At which order in the interaction does each density-matrix bound fail? BCN, (4e, 6o)

The model geometry is linear, with these bond lengths in Å: B–C 1.58; C–N 1.16. H is the Coulomb Hamiltonian of 4 electrons in the 6 active orbitals of a ¹A₁ CASSCF/STO-3G solution, with 7 inner orbitals (7 a₁) kept full. The orbitals listed are the canonical Hartree–Fock orbitals of this H. This finite model is defined by its integrals in double precision, and its lower bounds say nothing about the continuum.

Orbitals (C2v labels; main atomic weights):
1 (b₁), 2 (b₂): π(C–N); N 2p 50%, C 2p 48%
3 (b₁), 4 (b₂): mixed π; B 2p 72%, N 2p 20%
5 (b₁), 6 (b₂): π*(B–C, C–N); C 2p 44%, N 2p 30%

The determinant Φ with occupations |220000⟩ lies at −115.3360 hartree. E is H's lowest singlet eigenvalue, in millihartree (mEh) from there, and −E will be called the correlation energy. Now let F be Φ's Fock operator and H(λ) = F + λ(H − F), with integrals again in double precision. E(λ) is its lowest singlet eigenvalue minus ⟨Φ|H(λ)|Φ⟩. How do the lower bounds on E(λ)/λ² depend on λ?

Energy bounds are rounded outwards (lower ones down, upper ones up). The gaps and percentages that follow come from the printed numbers.

⟨H⟩ is linear in the one- and two-electron density matrices (the moments), so its minimum under conditions that every state obeys is a lower bound, here certified in interval arithmetic. The minimizing moments are called the optimum. With annihilators a, occupations n = a†a and their total N, ⟨B†B⟩ ≥ 0 for any linear combination B of monomials aa (D), a†a† (Q) or a†a (G). For aaa (T1) or a†aa (T2), the three-electron terms cancel in ⟨B†B + BB†⟩ ≥ 0. The moments are spin-invariant, and obey the sum rules ⟨X(N − 4)⟩ = ⟨XS_z⟩ = 0 for X = 1 or a†a.

The orbital energies are −441, −441, 178, 178, 428, 428 mEh. As λ → 0, E/λ² tends to the MP2 energy. In it, moving electrons i,j → a,b gives −c(x² + y² − xy)/Δ, with the repulsion integrals x = (i,a|j,b) and y = (i,b|j,a), the rise Δ in orbital energies, and c = 1, 2 or 4 orderings of the indices. The largest terms are:
1,2 → 5,6: (1,5|2,6) = −95 and (1,6|2,5) = −13, so −4×(95² + 13² − 95×13)/1738 = −18.3
1,2 → 3,4: (1,3|2,4) = −56 and (1,4|2,3) = −6, so −4×(56² + 6² − 56×6)/1238 = −9.2
1,2 → 3,6: (1,3|2,6) = −60 and (1,6|2,3) = −7, so −4×(60² + 7² − 60×7)/1488 = −8.7
1,2 → 4,5: (1,4|2,5) = −7 and (1,5|2,4) = −60, so −4×(7² + 60² − 7×60)/1488 = −8.7
1,1 → 5,5: (1,5|1,5) = 122, so −122²/1738 = −8.6
2,2 → 6,6: (2,6|2,6) = 122, so −122²/1738 = −8.6
1,1 → 3,5: (1,3|1,5) = 75, so −2×75²/1488 = −7.6
From unrounded integrals, all terms add up to −85.15 (uncertified).

Bounds on E/λ², from above by the numerically exact full-CI state Ψ, with each gap as a share of that correlation energy. Pauli caps each spin orbital at one electron, and – was not solved.
λ | weight of Φ | upper | D+Pauli | DQ | DG | DQG | DQG+T1 | DQG+T1+T2
1/32 | 0.99995 | −85.4770 | −1631 (1808%) | −252.4 (195%) | −86.663 (1.4%) | −85.5148 (0.044%) | −85.4843 (0.0085%) | –
1/16 | 0.99978 | −85.8083 | −935 (990%) | −255.9 (198%) | −87.025 (1.4%) | −85.8556 (0.055%) | −85.8239 (0.018%) | –
1/8 | 0.9991 | −86.4744 | −592 (585%) | −263.1 (204%) | −87.771 (1.5%) | −86.5606 (0.10%) | −86.5244 (0.058%) | −86.4776 (0.0037%)
1/4 | 0.9963 | −87.8286 | −431 (391%) | −278.3 (217%) | −89.369 (1.8%) | −88.075 (0.28%) | −88.0190 (0.22%) | −87.8532 (0.028%)
1/2 | 0.9842 | −90.7279 | −375 (313%) | −311 (243%) | −93.10 (2.6%) | −91.648 (1.0%) | −91.472 (0.82%) | −90.9114 (0.20%)
1 | 0.922 | −99.088 | −393 (297%) | −374 (277%) | −104.30 (5.3%) | −102.85 (3.8%) | −101.67 (2.6%) | −100.194 (1.1%)
2 | 0.216 | −171.6032 | −433 (152%) | −433 (152%) | −173.409 (1.1%) | −173.388 (1.0%) | −172.194 (0.34%) | −171.7060 (0.060%)
−1/2 | 0.9877 | −79.8757 | −409 (412%) | −203.3 (155%) | −81.435 (2.0%) | −80.666 (0.99%) | −80.555 (0.85%) | −79.9130 (0.047%)
−1 | 0.954 | −75.032 | −297 (296%) | −196.3 (162%) | −80.95 (7.9%) | −80.95 (7.9%) | −80.26 (7.0%) | −75.434 (0.54%)
seconds at λ = 1 | – | – | 0.03 | 0.04 | 0.07 | 0.09 | 0.2 | 0.8

If a gap in E goes as λᵖ, then doubling λ multiplies the gap in E/λ² by 2ᵖ⁻².
conditions | λ | p
D+Pauli | 1/32 to 1/16 | 2 + log₂(849.1917/1545.523) = 1.1
DQ | 1/32 to 1/16 | 2 + log₂(170.0917/166.923) = 2.0
DG | 1/32 to 1/16 | 2 + log₂(1.2167/1.186) = 2.0
DQG | 1/32 to 1/16 | 2 + log₂(0.0473/0.0378) = 2.3
DQG+T1 | 1/32 to 1/16 | 2 + log₂(0.0156/0.0073) = 3.1
DQG+T1+T2 | 1/8 to 1/4 | 2 + log₂(0.0246/0.0032) = 4.9
To judge by these couplings: D+Pauli fails already at first order; DQ and DG get the second-order (MP2) term wrong; DQG+T1+T2 has an error that falls much faster than λ²; the order is not clear for DQG and DQG+T1.

An eigenvalue is the least value of a condition's mean square over B with coefficients of norm 1. These are uncertified, like the moments below (– if above −10⁻⁵).
λ | 1/8 | 1/4 | 1/2 | 1 | 2 | −1/2 | −1
G at the DQ optimum | −0.011 | −0.048 | −0.20 | −0.64 | −1.0 | −0.094 | −0.51
T1 at the DQG optimum | −0.00001 | −0.00006 | −0.00035 | −0.0023 | −0.036 | −0.00009 | −0.0046
T2 at the DQG optimum | −0.00002 | −0.00011 | −0.00059 | −0.0041 | −0.068 | −0.00019 | −0.012

At λ = 1/4, the DQ optimum violates G, for example on orbitals 1, 2 [π(C–N)] and 5, 6 [π*(B–C, C–N)]. Take B₁ = a†₅↓a₁↓, B₂ = a†₆↑a₂↑, B₃ = a†₂↓a₆↓ and B₄ = a†₁↑a₅↑.
rounded mean of | Ψ | DQ
B₁†B₁ = n₁↓(1−n₅↓) = n₁↓ − n₁↓n₅↓ | 0.9981 | 0.9936
B₂†B₂ = n₂↑(1−n₆↑) = n₂↑ − n₂↑n₆↑ | 0.9981 | 0.9936
B₃†B₃ = (1−n₂↓)n₆↓ = n₆↓ − n₂↓n₆↓ | 0.0010 | 0.0036
B₄†B₄ = (1−n₁↑)n₅↑ = n₅↑ − n₁↑n₅↑ | 0.0010 | 0.0036
B₁†B₂ = a†₁↓a₅↓a†₆↑a₂↑ = −a†₁↓a†₆↑a₅↓a₂↑ | −0.0007 | 0.0000
B₁†B₃ = a†₁↓a₅↓a†₂↓a₆↓ = a†₁↓a†₂↓a₆↓a₅↓ | 0.0116 | 0.0472
B₁†B₄ = a†₁↓a₅↓a†₁↑a₅↑ = a†₁↑a†₁↓a₅↓a₅↑ | −0.0184 | −0.0485
B₂†B₃ = a†₂↑a₆↑a†₂↓a₆↓ = a†₂↑a†₂↓a₆↓a₆↑ | −0.0184 | −0.0485
B₂†B₄ = a†₂↑a₆↑a†₁↑a₅↑ = a†₁↑a†₂↑a₆↑a₅↑ | 0.0116 | 0.0472
B₃†B₄ = a†₆↓a₂↓a†₁↑a₅↑ = −a†₁↑a†₆↓a₅↑a₂↓ | −0.0007 | 0.0000
For B = B₁ − B₂ − 7B₃ + 7B₄, the last column gives ⟨B†B⟩ = 0.9936 + 0.9936 + 49×0.0036 + 49×0.0036 − 2×0.0000 − 14×0.0472 − 14×0.0485 − 14×0.0485 − 14×0.0472 − 98×0.0000 = −0.3396, against 1.3242 in Ψ.

At λ = 1/4, the DQG optimum violates T1, for example on orbitals 1, 2 [π(C–N)], 3 [mixed π] and 5, 6 [π*(B–C, C–N)]. Take B₁ = a₆↓a₂↑a₁↑, B₂ = a₃↑a₁↓a₁↑ and B₃ = a₅↑a₁↓a₁↑ (braces are anticommutators).
rounded mean of | Ψ | DQG
{B₁†, B₁} = n₁↑n₂↑n₆↓ + (1−n₁↑)(1−n₂↑)(1−n₆↓) = 1 − n₁↑ − n₂↑ − n₆↓ + n₁↑n₂↑ + n₁↑n₆↓ + n₂↑n₆↓ | 0.000603 | 0.000621
{B₂†, B₂} = n₁↑n₁↓n₃↑ + (1−n₁↑)(1−n₁↓)(1−n₃↑) | 0.000539 | 0.000540
{B₃†, B₃} = n₁↑n₁↓n₅↑ + (1−n₁↑)(1−n₁↓)(1−n₅↑) | 0.000404 | 0.000400
{B₁†, B₂} = [n₁↑ + (1−n₁↑)]a†₂↑a†₆↓a₃↑a₁↓ = a†₂↑a†₆↓a₃↑a₁↓ | −0.000063 | −0.000077
{B₁†, B₃} = [n₁↑ + (1−n₁↑)]a†₂↑a†₆↓a₅↑a₁↓ = a†₂↑a†₆↓a₅↑a₁↓ | −0.000077 | −0.000097
{B₂†, B₃} = [n₁↑n₁↓ − (1−n₁↑)(1−n₁↓)]a†₃↑a₅↑ = −(1 − n₁↑ − n₁↓)a†₃↑a₅↑ | −0.000437 | −0.000456
For B = B₁ + 3B₂ + 4B₃, the last column gives ⟨B†B + BB†⟩ = 0.000621 + 9×0.000540 + 16×0.000400 − 6×0.000077 − 8×0.000097 − 24×0.000456 = −0.000301, against 0.000436 in Ψ.

At λ = 1/4, the DQG optimum violates T2, for example on orbitals 1, 2 [π(C–N)], 3, 4 [mixed π] and 5, 6 [π*(B–C, C–N)]. Take B₁ = a†₆↓a₅↑a₂↑, B₂ = a†₄↓a₃↑a₂↑ and B₃ = a†₂↓a₂↑a₁↑.
rounded mean of | Ψ | DQG
{B₁†, B₁} = n₂↑n₅↑(1−n₆↓) + (1−n₂↑)(1−n₅↑)n₆↓ = n₆↓ + n₂↑n₅↑ − n₂↑n₆↓ − n₅↑n₆↓ | 0.001154 | 0.001146
{B₂†, B₂} = n₂↑n₃↑(1−n₄↓) + (1−n₂↑)(1−n₃↑)n₄↓ | 0.000881 | 0.000884
{B₃†, B₃} = n₁↑n₂↑(1−n₂↓) + (1−n₁↑)(1−n₂↑)n₂↓ | 0.000776 | 0.000776
{B₁†, B₂} = [n₂↑ + (1−n₂↑)]a†₄↓a†₅↑a₆↓a₃↑ = a†₄↓a†₅↑a₆↓a₃↑ | −0.000112 | −0.000119
{B₁†, B₃} = −[n₂↑ + (1−n₂↑)]a†₂↓a†₅↑a₆↓a₁↑ = −a†₂↓a†₅↑a₆↓a₁↑ | −0.000666 | −0.000677
{B₂†, B₃} = −[n₂↑ + (1−n₂↑)]a†₂↓a†₃↑a₄↓a₁↑ = −a†₂↓a†₃↑a₄↓a₁↑ | −0.000519 | −0.000527
For B = 2B₁ + 2B₂ + 3B₃, the last column gives ⟨B†B + BB†⟩ = 4×0.001146 + 4×0.000884 + 9×0.000776 − 8×0.000119 − 12×0.000677 − 12×0.000527 = −0.000296, against 0.000008 in Ψ.

At λ = 2, the DQ optimum violates G, for example on orbitals 1, 2 [π(C–N)] and 5, 6 [π*(B–C, C–N)]. Take B₁ = a†₅↓a₆↓ and B₂ = a†₁↑a₂↑.
rounded mean of | Ψ | DQ
B₁†B₁ = (1−n₅↓)n₆↓ = n₆↓ − n₅↓n₆↓ | 0.205 | 0.120
B₂†B₂ = (1−n₁↑)n₂↑ = n₂↑ − n₁↑n₂↑ | 0.301 | 0.002
B₁†B₂ = a†₆↓a₅↓a†₁↑a₂↑ = a†₁↑a†₆↓a₅↓a₂↑ | 0.143 | 0.462
In the last column the cross term's size exceeds the Cauchy–Schwarz limit √(0.120×0.002) = 0.015. For B = B₁ − B₂, ⟨B†B⟩ = 0.120 + 0.002 − 2×0.462 = −0.802, against 0.220 in Ψ.

The DQ gap is 53 times the DG gap with repulsion (λ = 1), and 20 times it with attraction (λ = −1).